Boundary terms in a cluster bound for the infinite-U Hubbard model on the square lattice of plaquettes at n = 1/2

Spin-½ electrons move on an infinite two-dimensional lattice with sites A, B, C and D in each cell, and the operators c are projected so that no site is doubly occupied. Each cell's bonds, with the far end's cell offset in brackets, are of two types:
  α (in plaquettes): A–B, A–C, B–D, C–D, with t = 1
  β (between plaquettes): B–A(1,0), D–C(1,0), C–A(0,1), D–B(0,1), with t = 0.3
Each site has four bonds.

  H = −Σ_bonds t T_ij,

with T_ij = Σ_σ (c†_iσ c_jσ + h.c.) and n_i = n_i↑ + n_i↓. There are n = 1/2 electrons per site, or 2 per cell, and e is the ground-state energy per site.

Take the cluster A00 B00 C00 D00 A01, with sites numbered 1 to 5 in that order. Sites are named by position, so B10 is site B of cell (1,0). Which equalities between the means of equivalent operators raise its lower bound on e most, once the weights of H's own terms are optimized?

Bounds are rounded outwards (lower ones down, upper ones up). Gaps and percentages come from the printed numbers.

Averaging a ground state over the lattice's symmetries keeps its energy and gives equivalent terms equal means. All sites are equivalent. So if a cluster operator h has the same total coefficient, for each type of term, as one cell of H − μ Σ n_i, then 4e − 2μ = ⟨h⟩, which is at least the lowest level λ of h over all sectors of particle number and Sᶻ. Each bound has its own best μ, and a cluster's means refer to a mixture of the lowest states of h with the right density. The cluster has the bonds α 12 13 24 34, β 35. Equal weights give
  h = −(T_12 + T_13 + T_24 + T_34) − 1.2 T_35 − μ[0.8(n_1 + n_2 + n_3 + n_4 + n_5)],
and e ≥ −0.8293 at μ ≈ 0.07. The largest sector has 30 states. Some of the means that should agree are (uncertified)
  T_12 0.693, T_13 0.559, T_24 0.693, T_34 0.559;
  n_1 0.495, n_2 0.486, n_3 0.497, n_4 0.495, n_5 0.527.
The optimized weights, at μ = 0.17, round to
  h = −0.96(T_12 + T_24)/2 − 3.04(T_13 + T_34)/2 − 1.2 T_35 − 0.33(n_1 + n_4)/2 − 0.19 n_2 − 0.14 n_3 − 0.02 n_5.
With 0, 1, 2, … electrons the lowest levels are about 0.00, −2.67, −3.575, −3.576, −3.08, −0.68. The proved minimum gives e ≥ [−3.5764 + 0.17 × 2]/4 = −0.8091. A separate certificate, not shown, has less rounded coefficients, and its own minimum over all particle numbers gives −0.8089.

Upper bounds come from trial states. Uncorrelated sites, filled at random, have energy 0. A Fermi sea with one fixed spin direction on each site (a net spin of 0.25 per site) gives e ≤ −0.5714. Separate strips holding 3/4 of the bonds, in matrix-product states of bond dimension 20, give e ≤ −0.7140. A gap is the distance from a lower bound to −0.7140, relative to the energy 0.7140 gained over the uncorrelated sites.

If operators F and G are equivalent in the lattice, a multiple of F − G may be added to h, and the best one forces ⟨F⟩ = ⟨G⟩. We write S_i for the spin at i and S_ij = ½ c†_i σ c_j + h.c. (σ being the Pauli matrices). For the five types of operator whose means disagree most, among simple ones on up to three orbitals, imposing just the most violated relation gives
  T_14 − T_23, with mean 0.162: e ≥ −0.7986;
  n_2 T_14 − n_1 T_23, with mean 0.137: e ≥ −0.7989;
  S_2·S_3 − S_1·S_4, with mean 0.062: e ≥ −0.8004;
  S_2·S_13 − S_4·S_12, with mean 0.060: e ≥ −0.8058;
  S_1·S_23 − S_3·S_14, with mean 0.041: e ≥ −0.8045.
Each step below makes such trials and keeps the best, reoptimizing all coefficients. An arrow is a translation, and ~ another symmetry.
step | F | G | their sites | ⟨F⟩, ⟨G⟩ before | both after | lower bound | its rise as a share of the starting gap
1 | T_14 | T_23 | A00 D00 ~ B00 C00 | 0.529, 0.367 | 0.431 | −0.7986 | 11%
2 | n_1 S_2·S_3 | n_3 S_1·S_4 | A00 B00 C00 ~ C00 A00 D00 | −0.003, −0.015 | −0.011 | −0.7973 | 1.4%
3 | n_4 S_1·S_3 | n_3 S_2·S_4 | D00 A00 C00 ~ C00 B00 D00 | −0.003, −0.018 | 0.002 | −0.7959 | 1.5%
4 | S_4·S_23 | S_3·S_14 | D00 B00 C00 ~ C00 A00 D00 | −0.146, −0.164 | −0.157 | −0.7953 | 0.6%
5 | S_1·S_23 | S_2·S_14 | A00 B00 C00 ~ B00 A00 D00 | −0.142, −0.163 | −0.148 | −0.7942 | 1.2%
6 | S_1·S_4 | S_2·S_3 | A00 D00 ~ B00 C00 | −0.140, −0.153 | −0.149 | −0.7936 | 0.6%
7 | S_2·S_14 | S_4·S_23 | B00 A00 D00 ~ D00 B00 C00 | −0.144, −0.162 | −0.156 | −0.7927 | 0.9%
8 | n_4 S_2·S_3 | n_3 S_1·S_4 | D00 B00 C00 ~ C00 A00 D00 | −0.001, −0.010 | −0.007 | −0.7916 | 1.2%
9 | n_4 T_12 | n_1 T_34 | D00 A00 B00 ~ A00 C00 D00 | 0.320, 0.313 | 0.317 | −0.7914 | 0.2%
10 | n_2 S_1·S_3 | n_3 S_1·S_2 | B00 A00 C00 ~ C00 A00 B00 | −0.001, −0.014 | −0.007 | −0.7913 | 0.1%
11 | S_2·S_13 | S_3·S_12 | B00 A00 C00 ~ C00 A00 B00 | −0.198, −0.219 | −0.207 | −0.7905 | 0.8%
12 | S_2·S_34 | S_1·S_24 | B00 C00 D00 ~ A00 B00 D00 | −0.201, −0.211 | −0.208 | −0.7898 | 0.7%

At step 3 the largest mismatch, 0.025 between S_2·S_13 and S_4·S_12, would have gained 0.0002, against 0.0014 for the one kept.

Optimizing the weights of H's terms imposes 7 relations and gives −0.8089. Whole families add to that:
family | more relations | lower bound | share of that gap closed
+ S_k·S_ij | 10 | −0.7924 | 17%
+ n_k S_i·S_j | 10 | −0.7941 | 16%
+ n_k T_ij | 10 | −0.7979 | 12%
+ T_ij | 1 | −0.7986 | 11%
+ S_i·S_j | 4 | −0.8000 | 9.4%
+ n_i n_j | 4 | −0.8079 | 1.1%
+ n_k n_i n_j | 3 | −0.8084 | 0.5%
+ the families on up to two orbitals together | 9 | −0.7976 | 12%
+ the families on up to three orbitals together | 42 | −0.7885 | 21%
The single families' largest mismatches at the optimized weights are S_2·S_13 −0.176 against S_4·S_12 −0.236; n_1 S_2·S_3 0.009 against n_3 S_1·S_4 −0.022; n_2 T_14 0.266 against n_1 T_23 0.129; T_14 0.529 against T_23 0.367; S_2·S_3 −0.115 against S_1·S_4 −0.177; n_2 n_3 0.250 against n_1 n_4 0.236; n_1 n_2 n_3 0.034 against n_1 n_2 n_4 0.026.
The last row took 0.5 s from a warm start, and the twelve chosen relations reach 94% of its gain over their starting point.

The gap 0.0745 of the best bound splits among the terms of H by the difference of their uncertified means:
term | coefficient per site | mean in the bound | in the best trial state | part of the gap
T_ij on α bonds | −1 | 0.6440 | 0.6999 | −0.0559
T_ij on β bonds | −0.3 | 0.4812 | 0.0472 | 0.1302
These approximate parts add up to 0.0743.

Result: −0.7885 ≤ e ≤ −0.7140, a gap of 10%. The lower bound comes from adding the families on up to three orbitals together, by a separate certificate that is not shown. The best mean-field energy found, −0.5714, is too high by 0.1426 to 0.2171.